Two qubits with YY coupling, and one mode with bond coupling

With Pauli matrices X, Y, Z and an untruncated oscillator a, in units of a's quantum,
H = 0.5(Z₁ + Z₂) + 0.5Y₁Y₂ + a†a + 0.8Y₁Y₂(a + a†).
Bound the ground energy E from below, by sums of squares and by constraints on the ground state's moments.

Bounds are rounded outwards (lower ones down, upper ones up). Gaps and percentages come from the printed numbers, unless stated otherwise.

H is real and commutes with Z₁Z₂ and the relabelling (2 → 1, 1 → 2). A Ritz state with up to 10 quanta gives E ≤ −1.47469055, which is S ≈ 0.357 below the uncoupled level at −1.118. Dropping the square A†A with A = 0.8Y₁Y₂ + a leaves −0.64 + 0.5(Z₁ + Z₂) + 0.5Y₁Y₂, so E ≥ −1.7581, a gap of 0.79 S.

Any other squares A†A may be dropped too, if what remains acts on the qubits alone. Letting A combine a, a† and qubit operators of the same symmetry gives −1.4986, closing 92% of that gap. Further terms in A, the best pair first, with the runners-up in brackets:
Y₁Y₂a and Y₁Y₂a†: −1.4811, 98% closed (in their place, the pair with X₁X₂a would reach about −1.4821 and that with (Z₁a + Z₂a) −1.4986).

Pruned and rounded, such a certificate is H = R + Σ Qᵢⱼvᵢ†vⱼ, with Q positive semidefinite and given by its lower triangle:
v = (1, Z₁ + Z₂, Y₁Y₂, a, a†, Y₁Y₂a, Y₁Y₂a†),
Q = [0.856; 0.25, 0.08; 0.143, 0.06, 0.099; −0.347, −0.082, 0.015, 0.356; 0.271, 0.082, 0.057, −0.108, 0.091; 0.41, 0.101, −0.009, −0.107, 0.107, 0.418; 0.318, 0.101, 0.085, −0.107, 0.107, 0.108, 0.135].
Expanding reproduces H's terms with oscillators, here up to adjoints and relabelling:
Y₁Y₂a: 0.41 + 0.318 + 0.015 + 0.057 = 0.8
a†a: 0.356 + 0.091 + 0.418 + 0.135 = 1
a: −0.347 + 0.271 − 0.009 + 0.085 = 0
Z₁a: −0.082 + 0.082 = 0
iX₁Y₂a: −0.101 + 0.101 = 0
a²: −0.108 + 0.108 = 0
Y₁Y₂a²: −0.107 + 0.107 = 0
Y₁Y₂a†a: −2·0.107 + 2·0.107 = 0
What remains is R = −1.341 − 0.16Z₁Z₂, whose lowest eigenvalue gives E ≥ −1.501. This short version closes 91% of the first gap.

Allowing every A that is linear in the oscillator is the same as minimizing ⟨H⟩ over moments of degree 2 with all ⟨A†A⟩ ≥ 0, and gives −1.47551. An eigenstate also has ⟨[H, O]⟩ = 0, which that optimum violates. Of the most violated cases, these four gain most, with shares from unrounded bounds:
[H, Z₁a] = 0.8iX₁Y₂ − Z₁a + iX₁Y₂a + 1.6i(X₁Y₂a² + X₁Y₂a†a) has the mean 0.015. Imposed alone, it closes 7.3% of what is left.
[H, Y₁Y₂a²] = −1.6a − i(X₁Y₂a² + Y₁X₂a²) − 2Y₁Y₂a² has the mean −0.022. Imposed alone, it closes 6.1% of what is left.
[H, X₁X₂a²] = 1.6Z₁Z₂a − 2X₁X₂a² + i(X₁Y₂a² + Y₁X₂a²) has the mean 0.022. Imposed alone, it closes 6.1% of what is left.
[H, iX₁Y₂a] = 0.8Z₁ + Z₁a + X₁X₂a − Y₁Y₂a − iX₁Y₂a + 1.6(Z₁a² + Z₁a†a) has the mean −0.016. Imposed alone, it closes 2.2% of what is left.
A ground state has ⟨O†[H, O]⟩ ≥ 0 as well, since O cannot lower its energy. One case limits the fourth moment:
O = a²: ⟨1.6Y₁Y₂a†²a + 2a†²a²⟩ ≤ 0.

In the table O runs over the products whose commutator fits the degree, and ⟨Oᵢ†[H, Oⱼ]⟩ is a positive matrix.
constraints | moments | lower bound | gap/S | time
degree 2: squares | 21 | −1.47551 | 0.0023 | 10 ms
and [H, O] | 21 | −1.47506 | 0.0010 | 20 ms
and O†[H, O] | 21 | −1.47506 | 0.0010 | 40 ms
degree 4: squares alone | 50 | −1.47551 | 0.0023 | 40 ms
and O†[H, O] for O = a² | 50 | −1.474758 | 1.9e-4 | 30 ms
and [H, O] | 50 | −1.474730 | 1.1e-4 | 40 ms
and O†[H, O] | 50 | −1.47469058* | 8.4e-8 | 0.1 s
*Proved, but the solver was too inaccurate to tell whether these constraints give more.
Squares of degree 4 alone gain nothing, as their quartic terms cannot cancel. The solver's residuals are bounded with the ground state's ‖aᵏψ‖ ≤ 0.8ᵏ, which follows from taking those powers for O. Maximizing ⟨H⟩ under the last row's constraints gives E ≤ −1.4746905 with no trial state.

With ⟨H⟩ held below the Ritz bound, the sixth row encloses these moments of the equal mixture of ground states:
moment | first row's optimum (uncertified) | proved
⟨Z₁⟩ | −0.620 | [−0.6200, −0.6197]
⟨Y₁Y₂⟩ | −0.717 | [−0.7208, −0.7205]
⟨Y₁Y₂a⟩ | −0.543 | [−0.5417, −0.5415]
⟨a²⟩ | 0.435 | [0.4332, 0.4334]
⟨a†a⟩ | 0.372 | [0.3719, 0.3721]